A one-dimensional cluster A₂BC with contact forces

The real line holds two bosons A of mass 2, one particle B of mass 1 and one particle C of mass 5. H = Σpᵢ²/2mᵢ + Σgᵢⱼδ(xᵢ − xⱼ) over six pairs (ħ = 1), where g(AA) = 1, g(AB) = 0, g(AC) = −4 and g(BC) = −3. Is A₂BC stable, and where is the bottom E of its spectrum?

Decimal bounds, including those on the margin of stability, are rounded outwards (lower ones down, upper ones up). Percentages come from the printed bounds.

A pair of reduced mass μ has the cusp exp(−κ|x|), with κ = −μg: κ(AA) = −1 × 1 = −1, κ(AB) = 0 × 2/3 = 0, κ(AC) = 4 × 10/7 = 40/7 and κ(BC) = 3 × 5/6 = 5/2. So AC is bound at −½ × 40/7 × 4 = −80/7 and BC is bound at −½ × 5/2 × 3 = −15/4.

Hall–Post: the internal kinetic energy is the sum of the pairs' relative ones with weights (mᵢ + mⱼ)/10, and each weight divides that pair's energy. Dropping the AA repulsion leaves E ≥ −2 × (80/7)/(7/10) − (15/4)/(3/5) = −7625/196 ≥ −38.9031.

Barta: E is at least the least Hψ/ψ of any positive ψ. The product ψ of the six cusps cancels every δ, and decays in each gap at the rate a = Σκ of the pairs spanning it. With vᵢ = −∂ᵢ ln ψ/mᵢ, the six orderings up to reflection have
ordering | a | v | Hψ/ψ = −Σ½mv² | probability, rounded to sum to 1
AABC | 33/7, 80/7, 195/14 | −33/14, −47/14, −5/2, 39/14 | −1089/196 − 2209/196 − 25/8 − 7605/392 = −7713/196 | 0.0406
AACB | 33/7, 80/7, 5/2 | −33/14, −47/14, 25/14, 5/2 | −1089/196 − 2209/196 − 3125/392 − 25/8 = −5473/196 | 0.2260
ABAC | 33/7, 101/14, 195/14 | −33/14, −5/2, −47/14, 39/14 | −1089/196 − 25/8 − 2209/196 − 7605/392 = −7713/196 | 0.0643
ABCA | 33/7, 101/14, 33/7 | −33/14, −5/2, 1/2, 33/14 | −1089/196 − 25/8 − 5/8 − 1089/196 = −2913/196 | 0.1899
ACAB | 33/7, 101/14, 5/2 | −33/14, −1/2, 33/14, 5/2 | −1089/196 − 5/8 − 1089/196 − 25/8 = −2913/196 | 0.3580
BAAC | 5/2, 101/14, 195/14 | −5/2, −33/14, −47/14, 39/14 | −25/8 − 1089/196 − 2209/196 − 7605/392 = −7713/196 | 0.1212
The least value, in AABC, ABAC and BAAC, proves E ≥ −7713/196 ≥ −39.3521. The probabilities go as 1/Πa, and averaging with their unrounded values gives E ≤ −47727/2044 ≤ −23.3498.

The v need not be a gradient. Squaring ∂ᵢ + mᵢvᵢ proves E ≥ −max Σ½mv² whenever the separation speeds of two neighbours, before and after their exchange, add up to at least −2g: −2 for AA, 0 for AB, 8 for AC and 6 for BC. The optimum rounds to this, with v reversed and negated in mirror images.
ordering | v | Σ½mv²
AABC | −1.66, −2.66, −2.35, 2.2 | 24.69245
AACB | −2.15, −3.15, 1.52, 2.97 | 24.73145
ABAC | −1.95, −2.18, −2.49, 2.22 | 24.6998
ABCA | −2.86, −2.73, 0.27, 3.56 | 24.7619
ACAB | −3.42, −0.38, 2.95, 2.82 | 24.7361
BAAC | −1.99, −1.76, −2.76, 2.2 | 24.79525
In ACAB, for instance, AC has 3.04 + 4.96 = 8 with CAAB, CA has 3.33 + 4.67 = 8 with AACB and AB has −0.13 + 0.13 = 0 with ACBA. Hence E ≥ −24.79525.

For an upper bound, let the rate in a gap depend freely on the two groups that it separates: a = 5.5 for A–ABC, 2.7 for B–A₂C, 12.7 for C–A₂B, 11.1 for A₂–BC and 7.8 for AB–AC.
ordering | probability | v | Σ½mv² | contacts Σga
AABC | 0.0500 | −2.75, −2.8, −1.6, 2.54 | 32.81 | 5.5 − 38.1 = −32.6
AACB | 0.2351 | −2.75, −2.8, 1.68, 2.7 | 26.10 | 5.5 − 44.4 − 8.1 = −47
ABAC | 0.0711 | −2.75, −2.3, −2.45, 2.54 | 32.34 | −50.8
ABCA | 0.1643 | −2.75, −2.3, 0.46, 2.75 | 18.30 | −23.4 − 22 = −45.4
ACAB | 0.3346 | −2.75, −0.46, 2.55, 2.7 | 18.24 | −22 − 31.2 = −53.2
BAAC | 0.1449 | −2.7, −2.55, −2.45, 2.54 | 32.28 | 7.8 − 50.8 = −43
The unrounded entries give E ≤ −23.9187, and sums of 3, 8 and 24 such functions, with identical particles told apart and then symmetrized, give −24.1205, −24.1671 and −24.2122 (1.4 s).

Against E ≤ −24.2122, relative gaps are 61% for Hall–Post, 63% for Barta and 2.2% for the unrounded v, whose bound is −24.7431 (20 ms). Dropping the AA repulsion lowers that to −27.318. Uncertified, the optimum's multipliers (and the trial state) give probability 0.288 (0.321) to ACAB, 0.237 (0.235) to AACB and 0.179 (0.157) to BAAC, the trial state's three likeliest orderings, while ⟨δ⟩ is 2.21 (2.54) for AA, 1.72 (1.80) for AB, 5.49 (5.41) for AC and 2.61 (2.56) for BC.

The same bound on the fragments gives thresholds of at least −20.8042 for B + A₂C, at least −15.3172 for A + ABC, −80/7 for AB + AC, −15/4 for A₂ + BC and 0 for C + A₂B. So A₂BC is stable, by at least 3.4080, or about 14% of |E|.